A trapped particle with a non-parabolic dispersion

(a) A particle on the line has the energy K + 4x², with ħ = 1 and K = 8p⁸ − 8p², where p is its momentum. Enclose its lowest level, written 4E₀.
(b) As in (a), with K = 8p⁸ − 16p².
(c) As in (a), with K = 8p⁸ − 36p².

Bounds are rounded outwards (lower ones down, upper ones up). Gaps and percentages come from the rounded numbers as printed.

(a) In momentum space the trap acts as the kinetic energy and K as the potential. Renaming p as x and dividing by 4 gives H = −d²/dx² + V. Here V = 2x⁸ − 2x². The ground state has no node, so work among even states. By symmetry all formulas are written for x > 0.

For real W(x), integrating ‖ψ′ + Wψ‖² by parts gives H = A†A + U, with A = d/dx + W and U = V + W′ − W² (W(0) = 0 leaves no boundary term). As A†A ≥ 0, E₀ ≥ inf U, and a number lies under U if the difference can be written with no negative term.

With W = ax², U = 2x⁸ − a²x⁴ − 2x² + 2ax, and inf U is largest near a = 2.00. For W = 2x²,
  W′ = 4x and W² = 4x⁴
  U = 2x⁸ − 4x⁴ − 2x² + 4x
  U = x(x − 1)²(2x⁵ + 4x⁴ + 6x³ + 8x² + 6x + 4) ≥ 0
so E₀ ≥ 0.

With W = bx⁴ + ax, U = (2 − b²)x⁸ − 2abx⁵ + 4bx³ − (a² + 2)x² + a, and inf U is largest near a = 1.01 and b = 1.26. For W = 5x⁴/4 + x,
  W′ = 5x³ + 1 and W² = 25x⁸/16 + 5x⁵/2 + x²
  U = 7x⁸/16 − 5x⁵/2 + 5x³ − 3x² + 1
  U − 399/500 = 7x⁸/16 − 5x⁵/2 + 5x³ − 3x² + 101/500 = (x − 1/2)²[x(x − 6/5)²(7x³/16 + 119x²/80 + 5229x/1600 + 13681/4000) + (7291/6400)(x − 4/5)² + 83697x/800000 + 39001/640000] + (1/128)(x − 3/4)² + 49/512000 ≥ 0
so E₀ ≥ 399/500 = 0.798.

Upper bound. The mean energy of any trial state is at least E₀. The state ψ = e^(−ax²/2) has ⟨xⁿ⁺²⟩/⟨xⁿ⟩ = (n + 1)/(2a), and kinetic energy a/2. So ⟨H⟩ = a/2 + 105/(8a⁴) − 1/a, which has a minimum near a = 2.39, and a = 2 gives E₀ ≤ 1 + 105/128 − 1/2 = 169/128 < 1.321.

A more flexible state does better. Take ψ = (1 + 3x²/2)φ with φ = e^(−7x²/4), so that ψ′/φ = −21x³/4 − x/2. Averaging over the normalized φ², ⟨xⁿ⁺²⟩/⟨xⁿ⟩ = (n + 1)/7, so ⟨x²⟩ = 1/7, ⟨x⁴⟩ = 3/49, ⟨x⁶⟩ = 15/343, ⟨x⁸⟩ = 15/343, ⟨x¹⁰⟩ = 135/2401 and ⟨x¹²⟩ = 1485/16807. Then
  norm = ⟨9x⁴/4 + 3x² + 1⟩ = 27/196 + 3/7 + 1 = 307/196
  kinetic = ⟨441x⁶/16 + 21x⁴/4 + x²/4⟩ = 135/112 + 9/28 + 1/28 = 25/16
  potential = ⟨9x¹²/2 + 6x¹⁰ + 2x⁸ − 9x⁶/2 − 6x⁴ − 2x²⟩ = 13365/33614 + 810/2401 + 30/343 − 135/686 − 18/49 − 2/7 = −461/16807
and E₀ ≤ (25/16 − 461/16807)/(307/196) < 0.981.

So 0.798 ≤ E₀ ≤ 0.981, a gap of 10% of the zero-point energy (1.83). Numerically (uncertified) E₀ ≈ 0.8890. On the same scale the lower bounds 0.000 and 0.798 miss it by 49% and 5.0%, and the upper bounds 1.321 and 0.981 by 24% and 5.0%.

(b) Here V = 2x⁸ − 4x².

With W = ax³, U = 2x⁸ − a²x⁶ + (3a − 4)x², and inf U is largest near a = 1.45. For W = 3x³/2,
  W′ = 9x²/2 and W² = 9x⁶/4
  U = 2x⁸ − 9x⁶/4 + x²/2
  U = x²(x² − 3/4)²(2x² + 3/4) + 5x²/64 ≥ 0
so E₀ ≥ 0.

Upper bound. The state ψ = e^(−ax²/2) has ⟨xⁿ⁺²⟩/⟨xⁿ⟩ = (n + 1)/(2a), and kinetic energy a/2. So ⟨H⟩ = a/2 + 105/(8a⁴) − 2/a, which has a minimum near a = 2.26, and a = 2 gives E₀ ≤ 1 + 105/128 − 1 = 105/128 < 0.83.

A more flexible state does better. Take ψ = (1 + 5x²/2)φ with φ = e^(−15x²/8), so that ψ′/φ = 5x/4 − 75x³/8. Averaging over the normalized φ², ⟨xⁿ⁺²⟩/⟨xⁿ⟩ = 2(n + 1)/15, so ⟨x²⟩ = 2/15, ⟨x⁴⟩ = 4/75, ⟨x⁶⟩ = 8/225, ⟨x⁸⟩ = 112/3375, ⟨x¹⁰⟩ = 224/5625 and ⟨x¹²⟩ = 4928/84375. Then
  norm = ⟨25x⁴/4 + 5x² + 1⟩ = 1/3 + 2/3 + 1 = 2
  kinetic = ⟨5625x⁶/64 − 375x⁴/16 + 25x²/16⟩ = 25/8 − 5/4 + 5/24 = 25/12
  potential = ⟨25x¹²/2 + 10x¹⁰ + 2x⁸ − 25x⁶ − 20x⁴ − 4x²⟩ = 2464/3375 + 448/1125 + 224/3375 − 8/9 − 16/15 − 8/15 = −1456/1125
and E₀ ≤ (25/12 − 1456/1125)/2 = 3551/9000 < 0.40.

So 0.00 ≤ E₀ ≤ 0.40, a gap of 15% of the zero-point energy (2.66). Numerically (uncertified) E₀ ≈ 0.282. On the same scale the lower bound misses it by 11%, and the upper bounds 0.83 and 0.40 by 21% and 4.4%.

(c) Here V = 2x⁸ − 9x².

With W = ax⁴, U = (2 − a²)x⁸ + 4ax³ − 9x², and inf U is largest near a = 1.41. For W = 4x⁴/3,
  W′ = 16x³/3 and W² = 16x⁸/9
  U = 2x⁸/9 + 16x³/3 − 9x²
  U + 7/2 = 2x⁸/9 + 16x³/3 − 9x² + 7/2 = (x − 1)²(2x⁶/9 + 4x⁵/9 + 2x⁴/3 + 8x³/9 + 10x²/9 + 20x/3 + 3) + (2/9)(x − 3/2)² ≥ 0
so E₀ ≥ −7/2 = −3.5.

With W = bx³ + ax, U = 2x⁸ − b²x⁶ − 2abx⁴ + (−a² + 3b − 9)x² + a, and inf U is largest near a = −1.52 and b = 2.64. For W = 21x³/8 − 3x/2,
  W′ = 63x²/8 − 3/2 and W² = 441x⁶/64 − 63x⁴/8 + 9x²/4
  U = 2x⁸ − 441x⁶/64 + 63x⁴/8 − 27x²/8 − 3/2
  U + 51/25 = 2x⁸ − 441x⁶/64 + 63x⁴/8 − 27x²/8 + 27/50 = 2(x⁴ − 441x²/256 + 9/20)² + (4563/32768)(x² − 64/65)² + 27x⁴/40960 ≥ 0
so E₀ ≥ −51/25 = −2.04.

Upper bound. The state ψ = e^(−ax²/2) has ⟨xⁿ⁺²⟩/⟨xⁿ⟩ = (n + 1)/(2a), and kinetic energy a/2. So ⟨H⟩ = a/2 + 105/(8a⁴) − 9/(2a), which has a minimum near a = 2.01, and a = 2 gives E₀ ≤ 1 + 105/128 − 9/4 = −55/128 < −0.42.

A more flexible state does better. Take ψ = (1 + 3x²)φ with φ = e^(−3x²/2), so that ψ′/φ = 3x − 9x³. Averaging over the normalized φ², ⟨xⁿ⁺²⟩/⟨xⁿ⟩ = (n + 1)/6, so ⟨x²⟩ = 1/6, ⟨x⁴⟩ = 1/12, ⟨x⁶⟩ = 5/72, ⟨x⁸⟩ = 35/432, ⟨x¹⁰⟩ = 35/288 and ⟨x¹²⟩ = 385/1728. Then
  norm = ⟨9x⁴ + 6x² + 1⟩ = 3/4 + 1 + 1 = 11/4
  kinetic = ⟨81x⁶ − 54x⁴ + 9x²⟩ = 45/8 − 9/2 + 3/2 = 21/8
  potential = ⟨18x¹² + 12x¹⁰ + 2x⁸ − 81x⁶ − 54x⁴ − 9x²⟩ = 385/96 + 35/24 + 35/216 − 45/8 − 9/2 − 3/2 = −5179/864
and E₀ ≤ (21/8 − 5179/864)/(11/4) = −2911/2376 < −1.22.

So −2.04 ≤ E₀ ≤ −1.22, a gap of 16% of the zero-point energy (5.21). Numerically (uncertified) E₀ ≈ −1.815. On the same scale the lower bounds −3.50 and −2.04 miss it by 32% and 4.3%, and the upper bounds −0.42 and −1.22 by 27% and 11%.